The transverse-field Ising model on an 11-site fragment of the triangular lattice, at Γ = 1.5

With Pauli matrices on 11 sites, H = C − Γ Σ Xᵢ and C = Σ J ZᵢZⱼ over 16 bonds:
J = 2 on 3–4, 3–5, 7–9, 8–9
J = 1 on 4–5, 7–8
J = −1 on 1–2, 1–3, 2–3, 4–6, 5–6, 6–7, 6–8, 9–10, 9–11, 10–11
Bound the lowest energy E₀.

Bounds are rounded outwards (lower ones down, upper ones up), and the values g(b) are rounded down before they are summed. Errors come from the printed bounds.

C is least, −16, in 2 configurations, such as {4…8} down, which frustrates 4–5, 7–8. So −16 − 11×1.5 = −32.5 ≤ E₀ ≤ −16.5, the energy with every X = 1. Give each site half of its bonds' energy, of size at most ½Σ|J|. Xᵢ anticommutes with that, so E₀ ≥ −4×√(1.5² + 1²) − 5×√(1.5² + 2²) − 2×√(1.5² + 3²) ≥ −26.420.

No off-diagonal element is positive, so E₀ ≥ min Hψ/ψ over configurations, for any ψ > 0 (Barta). Take ψ = r^(C/2) with r = 0.776. If flipping site i raises C by 2bᵢ, then Hψ/ψ = Σ g(bᵢ) with g(b) = −b/2 − 1.5×0.776ᵇ, which is at least −3.328 at b = 6, −2.544 at 4, −1.904 at 2, −1.5 at 0, −1.491 at −2, −2.137 at −4, −3.87 at −6. The worst configuration at each value of C:
C | configurations | down spins of the worst | Hψ/ψ
−16 | 2 | {4…8} | 2g(6) + g(4) + 8g(2) ≥ −24.432
−12 | 32 | {1,4…8} | g(6) + 2g(4) + 6g(2) + g(0) + g(−2) ≥ −22.831
−8 | 192 | {4,5,7,8} | 2g(6) + 4g(2) + 4g(0) + g(−4) ≥ −22.409
−4 | 528 | {3…8} | g(6) + g(4) + 4g(2) + 2g(0) + 2g(−2) + g(−6) ≥ −23.34
0 | 652 | {1,2,6,7,8} | g(6) + 4g(2) + 3g(0) + 2g(−4) + g(−6) ≥ −23.588
4 | 352 | {3,4,5,7,8} | g(6) + 2g(2) + 4g(0) + 3g(−4) + g(−6) ≥ −23.417
8 | 224 | {3…9} | g(4) + 4g(0) + 4g(−2) + 2g(−6) ≥ −22.248
12 | 48 | {1,2,6} | 2g(2) + 2g(0) + g(−2) + 5g(−4) + g(−6) ≥ −22.854
16 | 18 | {3,4,5,7,8,9} | 4g(0) + 5g(−4) + 2g(−6) ≥ −24.425
So Barta's bound is E₀ ≥ −24.432.

The eigenvector certifies −21.18207 ≤ E₀ ≤ −21.18206. It has mean X ≈ 0.65, and weight ≈ 0.25 on the 2 minima of C. Optimized Barta and Rayleigh bounds, with sizes counted after symmetry, and errors from that upper end relative to the 4.68206 that it gains below −16.5:
  log ψ ∝ C (1 parameter): −24.425 (69%) and −20.679 (11%)
  a weight per bond (5 parameters): −22.387 (26%) and −20.827 (7.6%)
  + ZᵢZⱼ at distance 2 (8 parameters): −21.845 (14%) and −21.062 (2.6%)
  + all ZᵢZⱼ (14 parameters): −21.705 (11%) and −21.139 (0.92%)
  + any function of each bᵢ (20 parameters): −21.416 (5.0%) and −21.161 (0.45%)
Minimizing ⟨H⟩ subject only to ⟨O†O⟩ ≥ 0 needs no enumeration. It gives −21.728 (12%; 46 moments) with O spanned by 1 and single Paulis, −21.728 (12%; 96 moments) with bond ZZ too and −21.249 (1.4%; 501 moments, 0.7 s) with all bond strings.

The two simple lower bounds at other fields, each retuned, with wC shared out among the sites and the rest bounded by C's minimum:
Γ | w | anticommutation ≥ | r | Barta ≥ | E₀ ≤
0.25 | 0.2 | −17.74 | 0.551 | −16.65 | −16.14
1 | 0.7 | −22.94 | 0.7212 | −20.72 | −18.27
3 | 1 | −39.17 | 0.8615 | −37.92 | −35.17
10 | 1 | −112.08 | 0.9522 | −111.67 | −110.67